How much frustration a ferromagnet on an eight-coordinated hexagonal net survives, J = (J₁, −1, −1)

Spins 1/2 sit on an infinite eight-coordinated hexagonal net. Its 3D cell has three sites (A1 to A3), and A1(1,1,0) is A1 shifted by (1,1,0) cells. Each cell's twelve bonds form three symmetry classes:
class 1, J₁ > 0: A1–A1(1,1,0), A2–A2(0,1,0), A3–A3(1,0,0) (making chains)
class 2, J₂ = −1: A1–A1(2,1,0), A2–A2(1,2,0), A3–A3(1,−1,0) (making chains)
class 3, J₃ = −1: A1–A2, A1–A2(0,−1,0), A1–A3, A1–A3(−1,−1,0), A2–A3(0,0,−1), A2–A3(−1,0,−1) (making a connected net)
H = Σ J Sᵢ·Sⱼ counts each bond once, with ħ = 1. Bound J₁*, the largest J₁ at which the fully polarized state is a ground state.

Bounds are rounded outwards (lower ones down, upper ones up), and a tiny safety margin can shift even round values. Gaps and percentages come from the printed bounds.

Let p₁, p₂, p₃ average the singlet projector Π = 1/4 − S·S by class. A cell's energy exceeds the polarized state's by −3J₁p₁ + 3p₂ + 6p₃. Three spins obey aΠ₁₂ + bΠ₂₃ ≥ Π₁₃/(1/a + 1/b) for a, b > 0, like conductances in series. The path A1–A3–A1(1,1,0) spans a class-1 bond. Sharing each ferromagnetic coupling among that path's symmetry copies gives 1 to each of its two class-3 bonds. So J₁* ≥ 1/(2 × 1) = 1/2.

To test a magnon, tilt the spins by small angles proportional to u = 0, 4, 1 on A1, A2, A3, changing sign with each step along the second axis. A bond's Π is then proportional to (Δu)², and by class Σ(Δu)² is 64, 4 and 2 × 1² + 2 × 3² + 2 × 4² = 52. So J₁* ≤ (4 + 52)/64 = 7/8 = 0.875.

Each of these optimized states lies below the polarized one for J₁ over its entry, by interval arithmetic.
state | J₁* ≤
one magnon, with Bloch phases (120°, 120°, 180°) per cell | 0.667
nine unentangled spins, repeated by (1,2,0) (1,1,−1) (1,−1,0), with p₁ = 0.38 | 0.708
one 9-site cluster, repeated by (1,2,0) (1,1,−1) (1,−1,0), with p₁ = 0.41 | 0.676
one 9-site cluster joined by one 4-site, one 3-site and one 2-site gate, repeated by (1,2,0) (1,1,−1) (1,−1,0), with p₁ = 0.42 | 0.659
A search for compact bound states of two, three or four magnons found none that beats one magnon.

Spread the coefficients of −3J₁p₁ + 3p₂ + 6p₃ over a cluster to make an operator W, perhaps with added terms whose weights cancel over equivalent places. If W ≥ 0, then summing its symmetry copies shows that no state lies below the polarized one, so J₁* ≥ J₁. Here are six of 50 clusters tried with tuned weights, each the best trade-off of bound and simplicity in its size range, except V, picked as a weaker contrast:
I, a triangle with two of its 18 neighbours: A1, A2, A2(0,−1,0), A2(1,1,0), A2(−1,−2,0)
II, a triangle with four of its 18 neighbours and one further site: A1, A2, A2(0,−1,0), A3(0,0,−1), A3(−1,−1,−1), A1(0,0,−1), A3(−1,0,−1), A3(0,−1,−1)
III, a triangle with six of its 18 neighbours and one further site: A1, A2, A2(0,−1,0), A3(0,0,−1), A3(−1,−1,−1), A1(0,0,−1), A3(−1,0,−1), A3(0,−1,−1), A2(1,1,0), A2(−1,−2,0)
IV, a class-2 bond with eight of its 14 neighbours and three further sites: A1, A1(2,1,0), A1(1,0,0), A1(1,1,0), A2(1,0,0), A3, A3(1,0,0), A2, A2(2,0,0), A2(0,−1,0), A2(2,1,0), A2(1,1,0), A2(1,−1,0)
V, a class-1 bond with nine of its 13 neighbours and two further sites: A1, A1(1,1,0), A3, A2(0,−1,0), A2(1,1,0), A2, A2(1,0,0), A1(−1,0,0), A1(2,1,0), A1(−1,−1,0), A1(2,2,0), A1(1,0,0), A1(0,1,0)
VI, a square with eight of its 22 neighbours and two further sites: A1, A1(1,1,0), A1(−1,0,0), A1(−2,−1,0), A3, A3(−2,−1,0), A3(−1,0,0), A3(−1,−1,0), A1(0,1,0), A1(−1,−1,0), A2, A2(−1,−1,0), A2(0,1,0), A2(−1,−2,0)
The table has the best J₁ at which a search by Newton's method certified each, to 0.001, with the number of free weights in brackets.
cluster | sites | equal weights | tuned weights | added pair terms | added four-site terms | gap relative to 0.659 | seconds
I | 5 | 0.499 | none free | none free | none free | 24% | <0.1
II | 8 | 0.374 | 0.514 (4) | 0.522 (6) | 0.525 (9) | 20% | 0.9
III | 10 | 0.374 | 0.525 (5) | 0.528 (10) | 0.532 (25) | 19% | 5
IV | 13 | 0.496 | 0.536 (9) | 0.538 (21) | not run | 18% | 9
V | 13 | 0.152 | 0.499 (8) | 0.531 (21) | not run | 19% | 14
VI | 14 | 0.458 | 0.536 (10) | 0.544 (28) | not run | 17% | 21

At J₁ = 0.53, number the sites of IV from 1 to 13 and share out these weights evenly:
Π, class 1, total −1.59: −0.77 over 1–4, 2–3; −0.46 over 5–12, 5–13; −0.16 over 6–7; −0.2 over 8–10, 9–11
Π, class 2, total 3: 2.08 over 1–2; 0.92 over 10–12, 11–13
Π, class 3, total 6: 1.78 over 1–6, 2–7; 0.4 over 1–8, 2–9; 0.51 over 1–10, 2–11; 1.04 over 3–5, 4–5; 1.37 over 3–7, 4–6; 0.9 over 3–13, 4–12
Interval Cholesky factorization proves W ≥ 0.0046 outside the polarized multiplet, where it vanishes, so J₁* ≥ 0.53. The table's 0.536 comes from a separate certificate at that J₁, with the weights tuned to seven decimals.

The best lower bound is the table's entry for VI with added pair terms, whose certificate isn't printed. So 0.544 ≤ J₁* ≤ 0.659. Cluster VI closes 28% of the distance from 0.5 to 0.659.